Li₃He⁹⁺ as a chain of two pairs: a lower bound from the local energy of a Jastrow function, built term by term from a shortlist

Two electrons move around these fixed nuclei, with positions (x, y, z) in bohr:
  1: charge 2 at (0, 0, −1.699)
  2: charge 3 at (0, 0, −0.899)
  3: charge 3 at (0, 0, 0.301)
  4: charge 3 at (0, 0, 1.101)
E is the ground-state energy. In atomic units, without the constant repulsion between the nuclei, H = −∇²/2 + V, where ∇ acts on the coordinates of both electrons, u is the distance between them, and V is 1/u plus the sum over electrons and nuclei of −(charge)/(distance). Write Δ for ∇².
A variational calculation with many Gaussians gives −22.803, a little above E (computed). The task is to prove a lower bound without a basis set.

Terms that are alike share a coefficient, and are written as sums:
  Σ is over all the nuclei
  Σ_A is over nucleus 1
  Σ_B is over nucleus 2
  Σ_C is over nucleus 3
  Σ_D is over nucleus 4
  Σ_K is over the pair (1, 2), 0.80 apart
  Σ_L is over the pair (3, 4), 0.80 apart
  Σ_M is over the pair (2, 3), 1.2 apart
Inside a sum, a is an electron's distance from the first nucleus and b from the second. So |∇a| = 1 and Δa = 2/a, and c = ∇a·∇b is the cosine of the angle between the directions to the two nuclei. Also r² = x² + y² + z². A term for one electron stands for its sum over both.
Terms for both electrons depend on u and, inside a sum, on the electrons' distances a₁ and a₂ from the nucleus, on Hylleraas's coordinates s = a₁ + a₂ and t = a₁ − a₂, and on the scalar product h of their positions measured from it. In those terms p = a₁a₂, and c is instead h/p, the cosine of the angle between the electrons. Then
  |∇s|² = 2, |∇t|² = 2, |∇u|² = 2, |∇h|² = (s² + t²)/2, ∇s·∇t = 0, ∇s·∇u = s(1 − c)/u, ∇s·∇h = sc, ∇t·∇u = t(1 + c)/u, ∇t·∇h = −tc, ∇u·∇h = −u, Δs = 2s/p, Δt = −2t/p, Δu = 4/u, Δh = 0.

The local energy of φ = exp(−S) is
  W = Hφ/φ = V + ΔS/2 − |∇S|²/2.
For any state ψ, integration by parts gives ⟨ψ|H − W|ψ⟩ = ∫|∇ψ − ψ∇φ/φ|²/2 ≥ 0, so E ≥ inf W (Barta's inequality). Here S must be finite inside the region. It may have cusps, but no kink across a surface, which would add a delta function to W. W is concave in the coefficients of S, so optimizing them is a convex problem with one constraint for each configuration, and only a few constraints are active. Adding a multiple of f to S changes W at the rate Δf/2 − ∇S·∇f. It can raise the best bound by at most its coefficient times the sum of these rates, weighted by the active constraints' Lagrange multipliers. Limits are for ε → 0⁺. Where W diverges, the constraint is that its leading coefficient is not negative, and the rates are those of that coefficient. The rates use the printed coefficients. Multipliers and optimized values are only computed. The multipliers add up to 1, apart from those where W diverges, and negligible ones are left out. “Proved” means that W ≥ the bound was verified for all configurations by interval arithmetic on boxes, with 1/r as a coordinate far away, and with each pole bounded through its coefficient. In six dimensions that is costly, so only the last S is proved. To keep it affordable, the optimization holds the coefficient of each pole at a nucleus above 0.036, and that of 1/u above 0.15. The proved bound is rounded down, and the gaps and the final percentage come from the printed energies.

Start with S = α Σ_A(a) + β Σ_B(a) + γ Σ_C(a) + δ Σ_D(a), a product of orbitals on all the nuclei. W's poles at the nuclei must not be negative, so α ≥ 2, β ≥ 3, γ ≥ 3 and δ ≥ 3. But far away all the ∇a are parallel, so |∇S|² tends to at least 242, and the best bound is only −121. S needs each cusp only near its own nucleus.

The first new term comes from a scan of logarithms and reciprocals of sums over the nuclei, with constants sized from the charges and the variational calculation. Every candidate in turn is added, with all the coefficients roughly optimized, and one is picked by how much of the gap to the computed E it closes, with a penalty for its length. The other candidates shown are sampled afterwards, favouring those that gain, but leaving out any that beat it or nearly tie.

Round 1. About 220 candidates are tried for a term ηf, including these:
  f = ln(Σ_A(exp(−4a)) + 2 Σ_B(exp(−4a)) + Σ_C(exp(−4a)) + Σ_D(exp(−4a))).
  f = ln(Σ(exp(−2.5a))), for which, with m for the sum, ∇m = Σ((−2.5 exp(−2.5a))∇a), Δm = Σ((6.25 − 5/a) exp(−2.5a)) and Δf = Δm/m − |∇m|²/m².
  f = ln(0.1 Σ_A(exp(−6a)) + Σ_B(exp(−6a)) + Σ_C(exp(−6a)) + Σ_D(exp(−6a))).
  f = ln(Σ_A(exp(−6a)) + Σ_B(exp(−6a)) + Σ_C(exp(−6a)) + 0.5 Σ_D(exp(−6a))).
With all the coefficients optimized again:
  f | best η | bound
  ln(Σ_A(exp(−4a)) + 2 Σ_B(exp(−4a)) + Σ_C(exp(−4a)) + Σ_D(exp(−4a))) | −0.75 | −25.9
  ln(Σ(exp(−2.5a))) | −1.4 | −24.4
  ln(0.1 Σ_A(exp(−6a)) + Σ_B(exp(−6a)) + Σ_C(exp(−6a)) + Σ_D(exp(−6a))) | −0.46 | −29.5
  ln(Σ_A(exp(−6a)) + Σ_B(exp(−6a)) + Σ_C(exp(−6a)) + 0.5 Σ_D(exp(−6a))) | −0.45 | −29.7
Keep ln(Σ(exp(−2.5a))), so that S = α Σ_A(a) + β Σ_B(a) + γ Σ_C(a) + δ Σ_D(a) + η ln(Σ(exp(−2.5a))).
Refined further, the optimum has η ≈ −1.41, δ ≈ 0.367, γ ≈ 0.0751, β ≈ 0.122 and α ≈ 0.271, and before rounding gives inf W ≈ −24.45 (computed), which leaves a gap of 1.6 to the computed E.
At the optimum, the active constraints are:
  (1) electron 1 at (−0.201, 0, −0.999), 0.22 from nucleus 2; electron 2 at (0.186, 0.004, 0.435), 0.23 from nucleus 3; u ≈ 1.5: multiplier 0.52
  (2) electron 1 at (−0.48, 0, 0.41), 0.49 from nucleus 3; electron 2 at (0.48, 0, 0.41), 0.49 from nucleus 3; u ≈ 0.96: multiplier 0.48
  (3) electron 1 at (ε, 0, 0.301), on nucleus 3; electron 2 at (0.14, 0, −0.95), 0.15 from nucleus 2; u ≈ 1.3: εW → γ − 2.1η − 3 (to three digits), multiplier 0.43

Later terms often gain nothing until others are there, so a larger search, which is not shown, first makes a shortlist. From about 320 simple terms, sized in the same way, it adds many to S, picking each to reduce the mean square of W's shortfall below a goal near the computed E. It then drops the least useful of them until 10 are left, and repeats the adding and dropping twice more.
The later rounds go back to the S of round 1, and only decide in what order to add these terms, and when to stop. Each optimizes roughly with every unused one, then fully with the three that look best, and keeps the best of those. Their pairs are tried too, and the best pair is kept instead if it does clearly better and none of the three gains much alone. Only then are the pairs shown, without near-ties. A few other terms are drawn at random for comparison. They are never kept, and are left out if they nearly tie with the best of the three, or beat it.

Round 2. The shortlist has 10 candidates for a term ζf, and these look best:
  f = ln(0.2 Σ_A(exp(−2.5a)) + Σ_B(exp(−2.5a)) + Σ_C(exp(−2.5a)) + Σ_D(exp(−2.5a))).
  f = z/√(0.5 + r²), Δf = 3r²z/((0.5 + r²)²√(0.5 + r²)) − 5z/((0.5 + r²)√(0.5 + r²)).
  f = ln(1 + u), Δf = 4/(u(1 + u)) − 2/(1 + u)².
Others, for comparison:
  f = Σ_L(1/(a + b)), Δf = Σ_L(−2/(a(a + b)²) − 2/(b(a + b)²) + 4(1 + c)/(a + b)³).
  f = Σ_B(√(0.05 + a²)), Δf = Σ_B(3/√(0.05 + a²) − a²/((0.05 + a²)√(0.05 + a²))).
With all the coefficients optimized again:
  f | rates at (1), (2), (3) | weighted sum | best ζ | bound
  ln(0.2 Σ_A(exp(−2.5a)) + Σ_B(exp(−2.5a)) + Σ_C(exp(−2.5a)) + Σ_D(exp(−2.5a))) | −5.6, 6.9, −2.1 | −0.50 | −1.3 | −24.09
  z/√(0.5 + r²) | −1.2, −0.39, 0 | −0.81 | −0.49 | −24.16
  ln(1 + u) | −0.89, −2.5, 0 | −1.7 | −0.22 | −24.35
  Σ_L(1/(a + b)) | −2.2, 4.3, −1.6 | 0.23 | no gain (meaning under about 1% of what is left to gain)
  Σ_B(√(0.05 + a²)) | 1.35, −0.919, 0 | 0.26 | no gain
Keep ln(0.2 Σ_A(exp(−2.5a)) + Σ_B(exp(−2.5a)) + Σ_C(exp(−2.5a)) + Σ_D(exp(−2.5a))), so that S = α Σ_A(a) + β Σ_B(a) + γ Σ_C(a) + δ Σ_D(a) + η ln(Σ(exp(−2.5a))) + ζ ln(0.2 Σ_A(exp(−2.5a)) + Σ_B(exp(−2.5a)) + Σ_C(exp(−2.5a)) + Σ_D(exp(−2.5a))).
Refined further, the optimum has ζ ≈ −1.24, η ≈ −0.11, δ ≈ 0.27, γ ≈ 0.184, β ≈ −0.0643 and α ≈ 0.294, and before rounding gives inf W ≈ −24.09 (computed), which leaves a gap of 1.3.
At the optimum, the active constraints are:
  (1) electron 1 at (0.38, 0, 0.4), 0.39 from nucleus 3; electron 2 at (−0.39, 0, 0.4), 0.40 from nucleus 3; u ≈ 0.77: multiplier 0.77
  (2) electron 1 at (−0.1, 0.02, 0.46), 0.19 from nucleus 3; electron 2 at (0.28, 0, −1.18), 0.40 from nucleus 2; u ≈ 1.7: multiplier 0.23
  (3) electron 1 at (ε, 0, −0.899), on nucleus 2; electron 2 at (0.09, 0, 0.76), 0.35 from nucleus 4; u ≈ 1.7: εW → β − 2.1η − 2.31ζ − 3 (to three digits), multiplier 0.65
  (4) electron 1 at (ε, 0, 0.301), on nucleus 3; electron 2 at (0.24, 0, −1.28), 0.45 from nucleus 2; u ≈ 1.6: εW → γ − 2.1η − 2.11ζ − 3 (to three digits), multiplier 0.37

Round 3. The shortlist has nine candidates for a term κf, and these look best:
  f = z/√(0.5 + r²).
  f = ln(1 + u).
  f = Σ_L((a − b)³), Δf = Σ_L(−6a²/b + 30a + 6b²/a − 30b − 12ac + 12bc).
Others, for comparison:
  f = ln(Σ_A(exp(−1.5a)) + Σ_B(exp(−1.5a)) + Σ_C(exp(−1.5a)) + 0.5 Σ_D(exp(−1.5a))).
  f = ln(Σ_A(exp(−6a)) + 0.5 Σ_B(exp(−6a)) + Σ_C(exp(−6a)) + Σ_D(exp(−6a))).
  f = ln(Σ_A(exp(−2.5a)) + 2 Σ_B(exp(−2.5a)) + Σ_C(exp(−2.5a)) + Σ_D(exp(−2.5a))).
  f = ln(Σ(1/(2 + a)²)), for which, with m for the sum, ∇m = Σ((−2/(2 + a)³)∇a), Δm = Σ(6/(2 + a)⁴ − 4/(a(2 + a)³)) and Δf = Δm/m − |∇m|²/m².
With all the coefficients optimized again:
  f | rates at (1), (2), (3), (4) | weighted sum | best κ | bound
  z/√(0.5 + r²) | −0.98, −2.0, 0, 0 | −1.2 | −0.21 | −23.87
  ln(1 + u) | −2.3, −1.3, 0, 0 | −2.1 | −0.21 | −23.77
  Σ_L((a − b)³) | −3.9, −4.5, 0, 1.9 | −3.3 | −0.090 | −23.94
  ln(Σ_A(exp(−1.5a)) + Σ_B(exp(−1.5a)) + Σ_C(exp(−1.5a)) + 0.5 Σ_D(exp(−1.5a))) | 2.0, −3.0, −1.0, −1.1 | −0.21 | −0.62 | −23.99
  ln(Σ_A(exp(−6a)) + 0.5 Σ_B(exp(−6a)) + Σ_C(exp(−6a)) + Σ_D(exp(−6a))) | 9.3, −7.5, −5.9, −5.9 | −0.58 | no gain
  ln(Σ_A(exp(−2.5a)) + 2 Σ_B(exp(−2.5a)) + Σ_C(exp(−2.5a)) + Σ_D(exp(−2.5a))) | 4.3, −3.7, −2.3, −2.0 | 0.23 | 0.53 | −23.98
  ln(Σ(1/(2 + a)²)) | 0.98, −1.1, −0.46, −0.46 | 0.032 | no gain
Keep ln(1 + u), so that S = α Σ_A(a) + β Σ_B(a) + γ Σ_C(a) + δ Σ_D(a) + η ln(Σ(exp(−2.5a))) + ζ ln(0.2 Σ_A(exp(−2.5a)) + Σ_B(exp(−2.5a)) + Σ_C(exp(−2.5a)) + Σ_D(exp(−2.5a))) + κ ln(1 + u).
Refined further, the optimum has κ ≈ −0.215, ζ ≈ −1.36, η ≈ −0.0423, δ ≈ 0.237, γ ≈ 0.187, β ≈ −0.18 and α ≈ 0.359, and before rounding gives inf W ≈ −23.77 (computed), which leaves a gap of 0.97.
At the optimum, the active constraints are:
  (1) electron 1 at (0.26, 0, 0.41), 0.28 from nucleus 3; electron 2 at (0.45, 0, −1.18), 0.53 from nucleus 2; u ≈ 1.6: multiplier 0.53
  (2) electron 1 at (0.263, 0.001, 0.431), 0.29 from nucleus 3; electron 2 at (0.377, 0, −0.8), 0.39 from nucleus 2; u ≈ 1.2: multiplier 0.42
  (3) electron 1 at (0.23, 0, 0.61), 0.39 from nucleus 3; electron 2 at (0.16, 0, −0.12), 0.45 from nucleus 3; u ≈ 0.73: multiplier 0.05
  (4) electron 1 at (ε, 0, −0.899), on nucleus 2; electron 2 at (0.09, 0, 0.76), 0.35 from nucleus 4; u ≈ 1.7: εW → β − 2.1η − 2.31ζ − 3 (to three digits), multiplier 0.97

Round 4. The shortlist has eight candidates for a term νf, and these look best:
  f = z/√(0.5 + r²).
  f = Σ_L((a − b)⁴), Δf = Σ_L(8(a − b)³/a − 8(a − b)³/b + 24(1 − c)(a − b)²).
  f = Σ_L((a − b)³).
Others, for comparison:
  f = ln(Σ_A(exp(−1.5a)) + Σ_B(exp(−1.5a)) + 0.03 Σ_C(exp(−1.5a)) + Σ_D(exp(−1.5a))).
  f = Σ_M((a − b)²/(a + b)²), Δf = Σ_M(4(a − b)/(a(a + b)²) − 4(a − b)/(b(a + b)²) + 4(1 − c)/(a + b)² − 4(a − b)²/(a(a + b)³) − 4(a − b)²/(b(a + b)³) + 12(1 + c)(a − b)²/(a + b)⁴).
With all the coefficients optimized again:
  f | rates at (1), (2), (3), (4) | weighted sum | best ν | bound
  z/√(0.5 + r²) | −0.80, −1.1, 1.5, 0 | −0.81 | −0.23 | −23.61
  Σ_L((a − b)⁴) | 2.7, 2.6, −1.7, 0 | 2.4 | 0.049 | −23.70
  Σ_L((a − b)³) | −2.9, −3.0, 0.72, 0 | −2.8 | −0.092 | −23.63
  ln(Σ_A(exp(−1.5a)) + Σ_B(exp(−1.5a)) + 0.03 Σ_C(exp(−1.5a)) + Σ_D(exp(−1.5a))) | 1.67, 1.29, −2.11, −1.11 | 0.24 | 0.088 | −23.76
  Σ_M((a − b)²/(a + b)²) | 2.1, 2.8, 3.2, −3.3 | −0.75 | −0.027 | −23.76
Keep z/√(0.5 + r²), so that S = α Σ_A(a) + β Σ_B(a) + γ Σ_C(a) + δ Σ_D(a) + η ln(Σ(exp(−2.5a))) + ζ ln(0.2 Σ_A(exp(−2.5a)) + Σ_B(exp(−2.5a)) + Σ_C(exp(−2.5a)) + Σ_D(exp(−2.5a))) + κ ln(1 + u) + νz/√(0.5 + r²).
Refined further, the optimum has ν ≈ −0.233, κ ≈ −0.227, ζ ≈ −1.26, η ≈ −0.0726, δ ≈ 0.188, γ ≈ 0.265, β ≈ −0.0345 and α ≈ 0.439, and before rounding gives inf W ≈ −23.61 (computed), which leaves a gap of 0.81.
At the optimum, the active constraints are:
  (1) electron 1 at (0.28, 0, 0.46), 0.32 from nucleus 3; electron 2 at (0.44, 0, −0.99), 0.45 from nucleus 2; u ≈ 1.5: multiplier 0.37
  (2) electron 1 at (0.28, 0, 0.6), 0.41 from nucleus 3; electron 2 at (0.03, 0, −0.15), 0.45 from nucleus 3; u ≈ 0.79: multiplier 0.25
  (3) electron 1 at (0.12, 0, 0.06), 0.27 from nucleus 3; electron 2 at (0.47, 0, −1.17), 0.54 from nucleus 2; u ≈ 1.3: multiplier 0.2
  (4) electron 1 at (0, 0, 0.47), 0.17 from nucleus 3; electron 2 at (0, 0, 1.39), 0.29 from nucleus 4; u ≈ 0.92: multiplier 0.18
  (5) electron 1 at (ε, 0, −0.899), on nucleus 2; electron 2 at (0.09, 0, 0.76), 0.35 from nucleus 4; u ≈ 1.7: εW → β − 2.1η − 2.31ζ − 3 (to three digits), multiplier 0.44

Round 5. The shortlist has seven candidates for a term τf, and these look best:
  f = Σ_L((a − b)³).
  f = Σ(t²u/(0.3 + s)³), Δf = Σ(4t²(2 + c)/(u(0.3 + s)³) + 4u/(0.3 + s)³ − 4t²u/(p(0.3 + s)³) + 6st²(c − 1)/(u(0.3 + s)⁴) − 6st²u/(p(0.3 + s)⁴) + 24t²u/(0.3 + s)⁵).
  f = z²/√(0.5 + r²), Δf = −7z²/((0.5 + r²)√(0.5 + r²)) + 3r²z²/((0.5 + r²)²√(0.5 + r²)) + 2/√(0.5 + r²).
Others, for comparison:
  f = Σ_B(1/((0.5 + a₁²)(0.5 + a₂²))).
  f = ln(Σ_A(exp(−6a)) + 2 Σ_B(exp(−6a)) + Σ_C(exp(−6a)) + Σ_D(exp(−6a))).
With all the coefficients optimized again:
  f | rates at (1), (2), (3), (4), (5) | weighted sum | best τ | bound
  Σ_L((a − b)³) | −2.9, 1.4, 4.2, −10, 0 | −1.7 | −0.064 | −23.54
  Σ(t²u/(0.3 + s)³) | 2.0, 1.3, 3.6, 1.6, −1.7 | 1.3 | 0.032 | −23.58
  z²/√(0.5 + r²) | −0.47, 0.15, 0.61, −6.9, 0 | −1.3 | −0.073 | −23.56
  Σ_B(1/((0.5 + a₁²)(0.5 + a₂²))) | 1.7, −0.61, −0.88, 0.44, 0 | 0.38 | no gain
  ln(Σ_A(exp(−6a)) + 2 Σ_B(exp(−6a)) + Σ_C(exp(−6a)) + Σ_D(exp(−6a))) | 7.8, 12, 7.5, −15, −6.0 | 2.0 | 0.0076 | −23.60
Some pairs, as τf + ξg:
  f | g | best τ, ξ | bound
  Σ_L((a − b)³) | Σ(t²u/(0.3 + s)³) | −0.057, 0.012 | −23.54
  Σ_L((a − b)³) | z²/√(0.5 + r²) | −0.063, −0.082 | −23.50
  z²/√(0.5 + r²) | Σ(t²u/(0.3 + s)³) | −0.068, 0.0043 | −23.55
Keep Σ_L((a − b)³) and z²/√(0.5 + r²), so that S = α Σ_A(a) + β Σ_B(a) + γ Σ_C(a) + δ Σ_D(a) + η ln(Σ(exp(−2.5a))) + ζ ln(0.2 Σ_A(exp(−2.5a)) + Σ_B(exp(−2.5a)) + Σ_C(exp(−2.5a)) + Σ_D(exp(−2.5a))) + κ ln(1 + u) + νz/√(0.5 + r²) + τ Σ_L((a − b)³) + ξz²/√(0.5 + r²).
Refined further, the optimum has ξ ≈ −0.0811, τ ≈ −0.0613, ν ≈ −0.239, κ ≈ −0.19, ζ ≈ −1.31, η ≈ 0.00798, δ ≈ 0.0703, γ ≈ 0.412, β ≈ 0.0322 and α ≈ 0.433, and before rounding gives inf W ≈ −23.5 (computed), which leaves a gap of 0.70.
At the optimum, the active constraints with the largest multipliers, apart from those where W diverges, are:
  (1) electron 1 at (0.32, 0, 0.55), 0.41 from nucleus 3; electron 2 at (0.47, 0, −0.89), 0.47 from nucleus 2; u ≈ 1.4: multiplier 0.739
  (2) electron 1 at (0.05, 0, 0.08), 0.23 from nucleus 3; electron 2 at (0.48, 0, −1.39), 0.57 from nucleus 1; u ≈ 1.5: multiplier 0.17
  (3) electron 1 at (−0.02, 0, −0.11), 0.41 from nucleus 3; electron 2 at (0.33, 0, 0.66), 0.49 from nucleus 3; u ≈ 0.85: multiplier 0.07
  (4) electron 1 at (−0.52, 0, 0.45), 0.54 from nucleus 3; electron 2 at (0.52, 0, 0.45), 0.54 from nucleus 3; u ≈ 1.0: multiplier 0.02

Round 6. The shortlist has five candidates for a term θf, and these look best:
  f = Σ_M(ln(0.1 + ab)), Δf = Σ_M(2a/(b(0.1 + ab)) + 2b/(a(0.1 + ab)) + 2c/(0.1 + ab) − a²/(0.1 + ab)² − b²/(0.1 + ab)² − 2abc/(0.1 + ab)²).
  f = Σ_L((a − b)⁴).
  f = Σ_B(ln(1 + a)), Δf = Σ_B(2/(a(1 + a)) − 1/(1 + a)²).
Others, for comparison:
  f = ln(Σ_A(exp(−1.5a)) + Σ_B(exp(−1.5a)) + 5 Σ_C(exp(−1.5a)) + Σ_D(exp(−1.5a))).
  f = Σ_B(a²/(1 + a)), Δf = Σ_B(6/(1 + a) − 6a/(1 + a)² + 2a²/(1 + a)³).
  f = Σ_B(t²/(0.5 + u)²), Δf = Σ_B(4/(0.5 + u)² − 4t²/(p(0.5 + u)²) − 8t²(2 + c)/(u(0.5 + u)³) + 12t²/(0.5 + u)⁴).
With all the coefficients optimized again:
  f | best θ | bound
  Σ_M(ln(0.1 + ab)) | 0.0061 | −23.47
  Σ_L((a − b)⁴) | −0.044 | −23.43
  Σ_B(ln(1 + a)) | −0.49 | −23.49
  ln(Σ_A(exp(−1.5a)) + Σ_B(exp(−1.5a)) + 5 Σ_C(exp(−1.5a)) + Σ_D(exp(−1.5a))) | no gain
  Σ_B(a²/(1 + a)) | no gain
  Σ_B(t²/(0.5 + u)²) | no gain
One pair, as θf + ωg:
  f | g | best θ, ω | bound
  Σ_L((a − b)⁴) | Σ_M(ln(0.1 + ab)) | −0.035, 0.0054 | −23.41
Keep Σ_L((a − b)⁴) and Σ_M(ln(0.1 + ab)), so that S = α Σ_A(a) + β Σ_B(a) + γ Σ_C(a) + δ Σ_D(a) + η ln(Σ(exp(−2.5a))) + ζ ln(0.2 Σ_A(exp(−2.5a)) + Σ_B(exp(−2.5a)) + Σ_C(exp(−2.5a)) + Σ_D(exp(−2.5a))) + κ ln(1 + u) + νz/√(0.5 + r²) + τ Σ_L((a − b)³) + ξz²/√(0.5 + r²) + θ Σ_L((a − b)⁴) + ω Σ_M(ln(0.1 + ab)).
Refined further, the optimum has ω ≈ 0.00571, θ ≈ −0.035, ξ ≈ −0.0896, τ ≈ −0.0799, ν ≈ −0.275, κ ≈ −0.176, ζ ≈ −1.27, η ≈ 0.0147, δ ≈ 0.118, γ ≈ 0.405, β ≈ 0.0614 and α ≈ 0.486, and before rounding gives inf W ≈ −23.41 (computed), which leaves a gap of 0.61.
At the optimum, the active constraints are:
  (1) electron 1 at (0.3, 0, 0.51), 0.37 from nucleus 3; electron 2 at (0.38, 0, −0.86), 0.38 from nucleus 2; u ≈ 1.4: multiplier 0.488
  (2) electron 1 at (0.22, 0, 1.12), 0.22 from nucleus 4; electron 2 at (0.3, 0, 0.06), 0.38 from nucleus 3; u ≈ 1.1: multiplier 0.29
  (3) electron 1 at (0.12, 0, 0.19), 0.16 from nucleus 3; electron 2 at (0.55, 0, −1.38), 0.64 from nucleus 1; u ≈ 1.6: multiplier 0.18
  (4) electron 1 at (0.12, 0, 0.38), 0.14 from nucleus 3; electron 2 at (0.25, 0, 1.16), 0.26 from nucleus 4; u ≈ 0.79: multiplier 0.04
  (5) electron 1 at (0.29, 0, 0.46), 0.33 from nucleus 3; electron 2 at (0.56, 0, −1.37), 0.65 from nucleus 1; u ≈ 1.8: multiplier 0.002
  (6) electron 1 at (ε, 0, −0.899), on nucleus 2; electron 2 at (0.09, 0, 0.76), 0.35 from nucleus 4; u ≈ 1.7: εW → β − 2.1η − 2.31ζ + 12ω − 3 (to three digits), multiplier 0.33

Round 7. The shortlist has three candidates for a term σf:
  f = Σ(t²/(0.3 + s + u)²), Δf = Σ(4/(0.3 + s + u)² − 4t²/(p(0.3 + s + u)²) − 8t²(2 + c)/(u(0.3 + s + u)³) − 4st²/(p(0.3 + s + u)³) + 12st²(1 − c)/(u(0.3 + s + u)⁴) + 24t²/(0.3 + s + u)⁴).
  f = Σ_B(ln(1 + a)).
  f = Σ(t²u/(0.3 + s)³).
Others, for comparison:
  f = Σ(t²u/(1 + s)³), Δf = Σ(4t²(2 + c)/(u(1 + s)³) + 4u/(1 + s)³ − 4t²u/(p(1 + s)³) + 6st²(c − 1)/(u(1 + s)⁴) − 6st²u/(p(1 + s)⁴) + 24t²u/(1 + s)⁵).
  f = ln(0.03 Σ_A(exp(−4a)) + Σ_B(exp(−4a)) + Σ_C(exp(−4a)) + Σ_D(exp(−4a))).
With all the coefficients optimized again:
  f | rates at (1), (2), (3), (4), (5), (6) | weighted sum | best σ | bound
  Σ(t²/(0.3 + s + u)²) | 0.24, −0.23, −0.51, −1.4, 0.15, −0.37 | −0.22 | no gain
  Σ_B(ln(1 + a)) | −0.96, 0.25, −0.036, −0.99, −1.6, 1.0 | −0.12 | −0.60 | −23.36
  Σ(t²u/(0.3 + s)³) | 2.4, 0.84, 1.3, 1.1, 1.3, −1.7 | 1.1 | 0.085 | −23.35
  Σ(t²u/(1 + s)³) | 0.88, 0.097, 0.57, 0.26, 0.39, −0.57 | 0.38 | 0.17 | −23.36
  ln(0.03 Σ_A(exp(−4a)) + Σ_B(exp(−4a)) + Σ_C(exp(−4a)) + Σ_D(exp(−4a))) | 4.5, −1.6, −2.6, −15, 9.1, −4.0 | −0.64 | −0.061 | −23.37
Some pairs, as σf + λg:
  f | g | best σ, λ | bound
  Σ_B(ln(1 + a)) | Σ(t²/(0.3 + s + u)²) | −1.1, −0.12 | −23.35
  Σ(t²u/(0.3 + s)³) | Σ(t²/(0.3 + s + u)²) | 0.094, −0.22 | −23.29
  Σ(t²u/(0.3 + s)³) | Σ_B(ln(1 + a)) | 0.062, −0.31 | −23.34
Keep Σ(t²u/(0.3 + s)³) and Σ(t²/(0.3 + s + u)²), so that S = α Σ_A(a) + β Σ_B(a) + γ Σ_C(a) + δ Σ_D(a) + η ln(Σ(exp(−2.5a))) + ζ ln(0.2 Σ_A(exp(−2.5a)) + Σ_B(exp(−2.5a)) + Σ_C(exp(−2.5a)) + Σ_D(exp(−2.5a))) + κ ln(1 + u) + νz/√(0.5 + r²) + τ Σ_L((a − b)³) + ξz²/√(0.5 + r²) + θ Σ_L((a − b)⁴) + ω Σ_M(ln(0.1 + ab)) + σ Σ(t²u/(0.3 + s)³) + λ Σ(t²/(0.3 + s + u)²).
Refined further, the optimum has λ ≈ −0.216, σ ≈ 0.0932, ω ≈ 0.012, θ ≈ −0.0375, ξ ≈ −0.0808, τ ≈ −0.0875, ν ≈ −0.28, κ ≈ −0.263, ζ ≈ −1.25, η ≈ −0.0119, δ ≈ 0.0985, γ ≈ 0.403, β ≈ 0.0525 and α ≈ 0.466, and before rounding gives inf W ≈ −23.29 (computed), which leaves a gap of 0.49.
At the optimum, the active constraints with the largest multipliers are:
  (1) electron 1 at (0.29, 0, 1.09), 0.29 from nucleus 4; electron 2 at (0.39, 0, 0.32), 0.39 from nucleus 3; u ≈ 0.78: multiplier 0.2
  (2) electron 1 at (0.22, 0, 0.08), 0.31 from nucleus 3; electron 2 at (0.43, 0, −0.8), 0.44 from nucleus 2; u ≈ 0.90: multiplier 0.19
  (3) electron 1 at (−0.21, 0, 0.53), 0.31 from nucleus 3; electron 2 at (0.53, 0, −1.33), 0.65 from nucleus 1; u ≈ 2.0: multiplier 0.14
  (4) electron 1 at (0.37, 0, 0.47), 0.41 from nucleus 3; electron 2 at (0.46, 0, −0.83), 0.47 from nucleus 2; u ≈ 1.3: multiplier 0.14

Round 8. The shortlist has one candidate for a term μf:
  f = Σ_B(ln(1 + a)).
Others, for comparison:
  f = Σ_K(ln(0.1 + (a − b)²)), Δf = Σ_K(4(a − b)/(a(0.1 + (a − b)²)) − 4(a − b)/(b(0.1 + (a − b)²)) + 4(1 − c)/(0.1 + (a − b)²) + 8(a − b)²(c − 1)/(0.1 + (a − b)²)²).
  f = Σ_A(u³/(1 + s)³), Δf = Σ_A(24u/(1 + s)³ − 18su(1 − c)/(1 + s)⁴ − 6su³/(p(1 + s)⁴) + 24u³/(1 + s)⁵).
With all the coefficients optimized again:
  f | best μ | bound
  Σ_B(ln(1 + a)) | −1.1 | −23.25
  Σ_K(ln(0.1 + (a − b)²)) | no gain
  Σ_A(u³/(1 + s)³) | no gain
Keep Σ_B(ln(1 + a)), so that S = α Σ_A(a) + β Σ_B(a) + γ Σ_C(a) + δ Σ_D(a) + η ln(Σ(exp(−2.5a))) + ζ ln(0.2 Σ_A(exp(−2.5a)) + Σ_B(exp(−2.5a)) + Σ_C(exp(−2.5a)) + Σ_D(exp(−2.5a))) + κ ln(1 + u) + νz/√(0.5 + r²) + τ Σ_L((a − b)³) + ξz²/√(0.5 + r²) + θ Σ_L((a − b)⁴) + ω Σ_M(ln(0.1 + ab)) + σ Σ(t²u/(0.3 + s)³) + λ Σ(t²/(0.3 + s + u)²) + μ Σ_B(ln(1 + a)).
Refined further, the optimum has μ ≈ −1.07, λ ≈ −0.237, σ ≈ 0.0712, ω ≈ 0.0162, θ ≈ −0.0366, ξ ≈ −0.154, τ ≈ −0.0791, ν ≈ −0.389, κ ≈ −0.26, ζ ≈ −1.09, η ≈ −0.199, δ ≈ 0.0114, γ ≈ 0.258, β ≈ 1.01 and α ≈ 0.0955, and before rounding gives inf W ≈ −23.25 (computed), which leaves a gap of 0.45.

With the coefficients rounded one at a time, optimizing the rest again, and with room left for the interval arithmetic,
  S = 0.12 Σ_A(a) + 0.95 Σ_B(a) + 0.27 Σ_C(a) + 0.032 Σ_D(a) − 0.185 ln(Σ(exp(−2.5a))) − 1.1 ln(0.2 Σ_A(exp(−2.5a)) + Σ_B(exp(−2.5a)) + Σ_C(exp(−2.5a)) + Σ_D(exp(−2.5a))) − 0.26 ln(1 + u) − 0.38z/√(0.5 + r²) − 0.08 Σ_L((a − b)³) − 0.16z²/√(0.5 + r²) − 0.04 Σ_L((a − b)⁴) + 0.02 Σ_M(ln(0.1 + ab)) + 0.07 Σ(t²u/(0.3 + s)³) − 0.2 Σ(t²/(0.3 + s + u)²) − Σ_B(ln(1 + a))
is proved to give E ≥ −23.3. Without the electrons' repulsion the energy would be −24.25 (computed), so the bound recovers about 66% of what the repulsion adds.